H₂⁺ at a bond length of 4 in a spheroidal cavity: a two-sided bound from Temple's inequality, and the terms that raise the lower bound

An electron moves around two fixed nuclei on the z axis: A, of charge 1, at z = −2, and B, of charge 1, at z = 2. Its distances are a from A and b from B. A hard wall confines it to a + b ≤ 8. E is the ground-state energy. In atomic units, without the constant Coulomb energy between A and B,
  H = −∇²/2 + V, with V = −1/a − 1/b.
The task is to bound E from both sides, without a basis set. Proved bounds are rounded outwards at each step, starting from unrounded values. The window and the final percentages come from the printed energies, and a number after “at most” is rounded up.

The configurations are |a − b| ≤ 4 ≤ a + b ≤ 8. Let c = (a² + b² − 16)/(2ab), the cosine of the angle between the directions to A and B. The lowest state is unique and has no nodes, so it is a function of a and b that is symmetric in a and b. With Δ = ∇²,
  |∇a|² = 1, |∇b|² = 1, ∇a·∇b = c, Δa = 2/a, Δb = 2/b.

Let E₁ be the next level among states of this form, or the start of their continuum if there is none. On these states (H − E)(H − E₁) ≥ 0, as no level lies between. For a trial state with mean ⟨H⟩ < E₁ and variance σ² = ⟨H²⟩ − ⟨H⟩², that gives
  ⟨H⟩ − σ²/(E₁ − ⟨H⟩) ≤ E ≤ ⟨H⟩ (Temple's inequality).
E₁ may be replaced by a proved lower bound that is still above ⟨H⟩, but not by a variational estimate, which is too high. So first bound E₁ from below.

Share the kinetic energy between K = −κ∇²/2 − 1/a − 1/b and L = −η²∇²/2, with κ + η² = 1.
Take K first, without the wall. In every state of this symmetry ⟨1/a⟩ = ⟨1/b⟩, so both nuclei may be put at A. Dropping the condition on parity can then only lower each level. The result is hydrogen-like, with levels −2/(κn²), and among all states with this angular momentum about the axis there is one with n = 1 below those with n = 2. So its two lowest levels are at least K₀ = −2/κ and K₁ = −1/(2κ).
Now take L. The spheroid lies inside a sphere of radius 4, which has lower levels. The kinetic energy's levels are η²j²/32, where for the two lowest of this symmetry j is the first zero of the Bessel function of order 1/2 (j² > 9.86) or 5/2 (j² > 33.21). So its two lowest levels are at least L₀ = 0.3081η² and L₁ = 1.037η².
By Weyl's inequality, E₁ is at least K₁ + L₀ and at least K₀ + L₁. Scan η from 0 to 0.95 in steps of 0.05. Some of the results, including the best, are:
  η | K₁ + L₀ | K₀ + L₁
  0 | −0.500 | −2.000
  0.3 | −0.522 | −2.105
  0.6 | −0.671 | −2.752
  0.9 | −2.383 | −9.687
The best is η = 0, which proves E₁ ≥ −0.500.

So use E₁ ≥ −0.5. Now take ψ = wP exp(−S), where w = 8 − a − b vanishes on the wall. For any function g,
  H(g exp(−S)) = (Wg + ∇S·∇g − Δg/2) exp(−S), with W = V + ΔS/2 − |∇S|²/2.
The variance is the mean square of Hψ/ψ − ⟨H⟩, the deviation of the local energy. Each round shows how much of it lies in a few regions, but chooses its term by scanning a fixed list of 12 terms for P and 3 for S, with S limited to three terms in all. A constant in a denominator is tried at two values, and the better is used. Terms are ranked by the lower bound that they give. The best term, one of the next four, the one with the lowest ⟨H⟩ and a few drawn at random are shortlisted and optimized more thoroughly, and the best of them is kept. A large variational calculation, which is no part of the proof, is done first to set the regions and the constants, to measure gains and to judge when to stop.
The tables below are only computed. Those of the shortlists use unrounded values, and leave out near-ties with the best. For each state that is kept, P is optimized again after S is rounded, and ⟨H⟩ and σ² are enclosed by quadrature with rigorous error bounds.

Start with S = 0.3(a + b) and P = 1.
Then ⟨H⟩ ≈ −0.6594 and σ² ≤ 0.0880. Temple's correction is at most 0.0880/0.159 ≤ 0.554, which proves −1.214 ≤ E ≤ −0.659.

Round 1. The variance in a few regions, which may overlap, is:
  region | probability | share of σ² | mean deviation there
  min(a, b) < 0.49 | 3% | 69% | −1.1
  min(a, b) > 2.3 | 14% | 4% | 0.07
  c < −0.8 | 13% | 10% | 0.09
With all the parameters optimized again for each shortlisted term:
  term | its coefficient | ⟨H⟩ | σ² | lower bound
  (a + b)² in S | −0.033 | −0.65812 | 0.0767 | −1.143
  a(a − b)² + b(b − a)² in P | 0.028 | −0.71696 | 0.0264 | −0.839
  (a − b)⁶ in P | 0.00011 | −0.68574 | 0.0430 | −0.917
  (a − b)² in S | −0.056 | −0.72309 | 0.00665 | −0.7529
Keep (a − b)² in S. Rounded, S = 0.3(a + b) − 0.056(a − b)² and P = 1.
Then ⟨H⟩ ≈ −0.72306 and σ² ≤ 0.00667. Temple's correction is at most 0.00667/0.223 ≤ 0.0300, which proves −0.7531 ≤ E ≤ −0.7230.

Round 2. The variance in a few regions, which may overlap, is:
  region | probability | share of σ² | mean deviation there
  min(a, b) < 0.49 | 8% | 17% | −0.06
  min(a, b) > 2.3 | 8% | 27% | 0.02
  c < −0.8 | 10% | 11% | −0.027
With all the parameters optimized again for each shortlisted term:
  term | its coefficient | ⟨H⟩ | σ² | lower bound
  (a − b)²/(a + b) in P | 0.22 | −0.72327 | 0.00370 | −0.7398
  (a + b)² in S | −0.019 | −0.72315 | 0.00228 | −0.7334
  (a − b)⁴ in S | 0.00060 | −0.72426 | 0.00508 | −0.7469
  a(a − b)² + b(b − a)² in P | −0.0017 | −0.72265 | 0.00652 | −0.7519
  ab in P | 0.038 | −0.72352 | 0.00505 | −0.7461
Keep (a + b)² in S, although (a − b)⁴ in S gives a lower ⟨H⟩. Rounded, S = 0.5(a + b) − 0.054(a − b)² − 0.019(a + b)² and P = 1.
Then ⟨H⟩ ≈ −0.72318 and σ² ≤ 0.00229. Temple's correction is at most 0.00229/0.223 ≤ 0.0103, which proves −0.7335 ≤ E ≤ −0.7231.

Round 3. The variance in a few regions, which may overlap, is:
  region | probability | share of σ² | mean deviation there
  min(a, b) < 0.49 | 7% | 20% | −0.040
  min(a, b) > 2.3 | 9% | 9% | 0.037
  c < −0.8 | 10% | 20% | 0.034
With all the parameters optimized again for each shortlisted term:
  term | its coefficient | ⟨H⟩ | σ² | lower bound
  (a − b)⁶ in P | −0.000016 | −0.724715 | 6.62×10⁻⁴ | −0.72766
  1/(a + b) in P | −1.2 | −0.723263 | 0.00204 | −0.73240
  1/(10 + a + b) in P | −10 | −0.723259 | 0.00204 | −0.73238
  (a − b)⁴ in P | −0.00052 | −0.724925 | 3.46×10⁻⁴ | −0.72646
Keep (a − b)⁴ in P. Rounded, S = 0.5(a + b) − 0.07(a − b)² − 0.0194(a + b)² and P = 1 − 0.00053(a − b)⁴.
Then ⟨H⟩ ≈ −0.724937 and σ² ≤ 3.47×10⁻⁴. Temple's correction is at most 3.47×10⁻⁴/0.224 ≤ 0.00155, which proves −0.72649 ≤ E ≤ −0.72493.

Round 4. The variance in a few regions, which may overlap, is:
  region | probability | share of σ² | mean deviation there
  min(a, b) < 0.49 | 8% | 19% | 0.002
  min(a, b) > 2.3 | 8% | 16% | 0.017
  c < −0.8 | 10% | 14% | 0.009
With all the parameters optimized again for each shortlisted term:
  term | its coefficient | ⟨H⟩ | σ² | lower bound
  (a − b)²/(a + b) in P | no gain (meaning under about 1% of what is left to gain)
  ab in P | −0.0038 | −0.724925 | 3.43×10⁻⁴ | −0.72645
  a(a − b)² + b(b − a)² in P | no gain
  (a + b)² in P | no gain
  1/(3 + a + b) in P | −2.5 | −0.724930 | 2.65×10⁻⁴ | −0.72611
  (a − b)⁶ in P | 0.000023 | −0.725003 | 1.89×10⁻⁴ | −0.72585
Keep (a − b)⁶ in P. Rounded, S = 0.5(a + b) − 0.076(a − b)² − 0.0194(a + b)² and P = 1 − 0.00114(a − b)⁴ + 0.000022(a − b)⁶.
Then ⟨H⟩ ≈ −0.7250013 and σ² ≤ 1.91×10⁻⁴. Temple's correction is at most 1.91×10⁻⁴/0.225 ≤ 8.49×10⁻⁴, which proves −0.725851 ≤ E ≤ −0.725001.

Round 5. The variance in a few regions, which may overlap, is:
  region | probability | share of σ² | mean deviation there
  min(a, b) < 0.49 | 8% | 21% | −0.006
  min(a, b) > 2.3 | 8% | 21% | 0.008
  c < −0.8 | 10% | 7% | 0.008
With all the parameters optimized again for each shortlisted term:
  term | its coefficient | ⟨H⟩ | σ² | lower bound
  a + b in P | 0.013 | −0.725005 | 1.86×10⁻⁴ | −0.72583
  1/(a + b) in P | −0.69 | −0.725016 | 7.39×10⁻⁵ | −0.72534
  1/(3 + a + b) in P | −2.1 | −0.725005 | 1.12×10⁻⁴ | −0.72550
Keep 1/(a + b) in P. Rounded, S = 0.6(a + b) − 0.076(a − b)² − 0.0255(a + b)² and P = 1 − 0.00096(a − b)⁴ + 0.000019(a − b)⁶ − 0.67/(a + b).
Then ⟨H⟩ ≈ −0.7250172 and σ² ≤ 7.50×10⁻⁵. Temple's correction is at most 7.50×10⁻⁵/0.225 ≤ 3.34×10⁻⁴, which proves −0.725352 ≤ E ≤ −0.725017.

Round 6. The variance in a few regions, which may overlap, is:
  region | probability | share of σ² | mean deviation there
  min(a, b) < 0.49 | 8% | 8% | 0.0002
  min(a, b) > 2.3 | 7% | 13% | 0.001
  c < −0.8 | 10% | 13% | 0.0087
With all the parameters optimized again for each shortlisted term:
  term | its coefficient | ⟨H⟩ | σ² | lower bound
  1/(5 + a)³ + 1/(5 + b)³ in P | 9.7 | −0.7250316 | 2.60×10⁻⁵ | −0.725147
  1/(10 + a + b) in P | 47 | −0.7250305 | 3.39×10⁻⁵ | −0.725181
  a(a − b)² + b(b − a)² in P | −0.00059 | −0.7250277 | 4.14×10⁻⁵ | −0.725212
  a² + b² in P | −0.0037 | −0.7250241 | 5.93×10⁻⁵ | −0.725287
Keep 1/(5 + a)³ + 1/(5 + b)³ in P. Rounded, S = 0.636(a + b) − 0.075(a − b)² − 0.0278(a + b)² and P = 1 − 0.000975(a − b)⁴ + 0.0000187(a − b)⁶ − 1.19/(a + b) + 9.5(1/(5 + a)³ + 1/(5 + b)³).
Then ⟨H⟩ ≈ −0.7250322 and σ² ≤ 2.62×10⁻⁵. Temple's correction is at most 2.62×10⁻⁵/0.225 ≤ 1.17×10⁻⁴, which proves −0.725150 ≤ E ≤ −0.725032.
Only six rounds were planned, so stop here.

The window is 1.2×10⁻⁴ wide. The large variational calculation gives E ≈ −0.725036 and E₁ ≤ 0 (computed). So 97% of the window lies below E, and a better bound on E₁ could cut Temple's correction by at most 69%.